Energy bounds for the spin-½ Heisenberg–Ising chain with nickel-mean bonds

An infinite chain has spins Sₙ of length ½ (ħ = 1). A bond of type A adds 0.25 Sₙ·Sₙ₊₁ to H, and one of type B adds SᶻₙSᶻₙ₊₁. The letters are those of the infinite word that A → ABBB, B → A generates. Bound the ground-state energy per site, e.

Bounds are rounded outwards (lower ones down, upper ones up). Gaps come from the printed bounds.

The word begins ABBBAAAABBBABBBABBBABBBA. The letter counts transform by [[1, 1], [3, 0]], with leading eigenvalue (1 + √13)/2, so A and B have frequencies (−1 + √13)/6 and (7 − √13)/6. Counting longer words in the substituted ones gives theirs likewise. Share each term equally among the windows of three spins that hold it. H is the sum of the windows' operators, so e is at least the mean of their lowest levels.

bonds | frequency | operator | lowest level
AA | (−5 + 2√13)/9 | 0.125 S₁·S₂ + 0.125 S₂·S₃ | −0.125
AB | (7 − √13)/18 | 0.125 S₁·S₂ + 0.5 Sᶻ₂Sᶻ₃ | −(1 + 2√5)/32 ≈ −0.1710
BA | (7 − √13)/18 | 0.5 Sᶻ₁Sᶻ₂ + 0.125 S₂·S₃ | −(1 + 2√5)/32 ≈ −0.1710
BB | (7 − √13)/9 | 0.5 Sᶻ₁Sᶻ₂ + 0.5 Sᶻ₂Sᶻ₃ | −0.25

So e ≥ −0.1895.

On four spins equal shares give −0.1898. Shares may depend on the word, if they still add up along the chain. These optimized and rounded ones do better:

bonds | frequency | operator | lowest level
AAA | (−10 + 4√13)/27 | 0.05 S₁·S₂ + 0.15 S₂·S₃ + 0.05 S₃·S₄ | −(5 + 2√7)/80 ≈ −0.1286
AAB | (−5 + 2√13)/27 | 0.05 S₁·S₂ + 0.2 S₂·S₃ + Sᶻ₃Sᶻ₄ | −0.3358
ABB | (7 − √13)/18 | 0 | 0
BAA | (−5 + 2√13)/27 | Sᶻ₁Sᶻ₂ + 0.2 S₂·S₃ + 0.05 S₃·S₄ | −0.3358
BAB | (31 − 7√13)/54 | Sᶻ₁Sᶻ₂ + 0.25 S₂·S₃ + Sᶻ₃Sᶻ₄ | −(1 + 2√17)/16 ≈ −0.5779
BBA | (7 − √13)/18 | 0 | 0
BBB | (7 − √13)/18 | Sᶻ₂Sᶻ₃ | −0.25

So e ≥ −0.1849.

On five spins equal shares give −0.1863. These optimized and rounded ones do better:

bonds | frequency | operator | lowest level
AAAA | (−5 + 2√13)/27 | 0.04 S₁·S₂ + 0.08 S₂·S₃ + 0.1 S₃·S₄ + 0.03 S₄·S₅ | −0.1194
AAAB | (−5 + 2√13)/27 | 0.04 S₁·S₂ + 0.12 S₂·S₃ + 0.22 S₃·S₄ + Sᶻ₄Sᶻ₅ | −0.3907
AABB | (−5 + 2√13)/27 | 0.3 Sᶻ₄Sᶻ₅ | −0.075
ABBB | (7 − √13)/18 | 0.2 Sᶻ₃Sᶻ₄ | −0.05
BAAA | (−5 + 2√13)/27 | Sᶻ₁Sᶻ₂ + 0.2 S₂·S₃ + 0.12 S₃·S₄ + 0.03 S₄·S₅ | −0.3798
BABB | (31 − 7√13)/54 | 0.5 Sᶻ₁Sᶻ₂ + 0.12 S₂·S₃ + 0.5 Sᶻ₃Sᶻ₄ + 0.3 Sᶻ₄Sᶻ₅ | −0.3621
BBAA | (−5 + 2√13)/27 | 0.3 Sᶻ₁Sᶻ₂ + 0.01 S₄·S₅ | −0.0825
BBAB | (31 − 7√13)/54 | 0.3 Sᶻ₁Sᶻ₂ + 0.5 Sᶻ₂Sᶻ₃ + 0.12 S₃·S₄ + 0.5 Sᶻ₄Sᶻ₅ | −0.3621
BBBA | (7 − √13)/18 | 0.2 Sᶻ₂Sᶻ₃ + 0.01 S₄·S₅ | −0.0575

So e ≥ −0.1834.

From above, cut the chain into blocks in symmetrized ground states, so that cut bonds average to zero. For example, open blocks have ground energies −0.188 for A, −0.250 for B, −0.404 for AAA, −0.468 for AAB, −0.592 for ABB, −0.578 for BAB and −0.750 for BBB. Optimized cuts give e ≤ −0.113 for blocks of up to 2 spins, −0.161 for 4, −0.166 for 6, −0.1720 for 8, −0.1730 for 10, −0.1750 for 12 and −0.1757 for 14. With up to six, the main blocks are BBB (28% of the spins), BBBAA (21%) and AABBB (19%). After 8 substitutions A and B become blocks of 1159 and 508 spins that tile the chain with the frequencies of A and B. On them, matrix-product states of bond dimension 16 have energies of at most −209.347 and −92.345, so the mean energy over the mean length gives e ≤ −0.18104.

In the optimized lower bounds below, each window may pass to the next any operator on their common spins, which can beat the shares printed above. A gap is the distance to −0.18104, as a fraction of |e| ≈ 0.18104.

spins | words | equal shares | gap | optimized | gap | time
3 | 4 | −0.1895 | 4.7% | −0.1895 | 4.7% | 0.2 s
4 | 7 | −0.1898 | 4.8% | −0.1843 | 1.8% | 0.6 s
5 | 9 | −0.1863 | 2.9% | −0.1822 | 0.64% | 1 s
6 | 10 | −0.1855 | 2.5% | −0.18126 | 0.12% | 2 s

Hence −0.18126 ≤ e ≤ −0.18104. The lower bound comes from the optimized windows of six spins in this table, by a separate certificate that is not printed.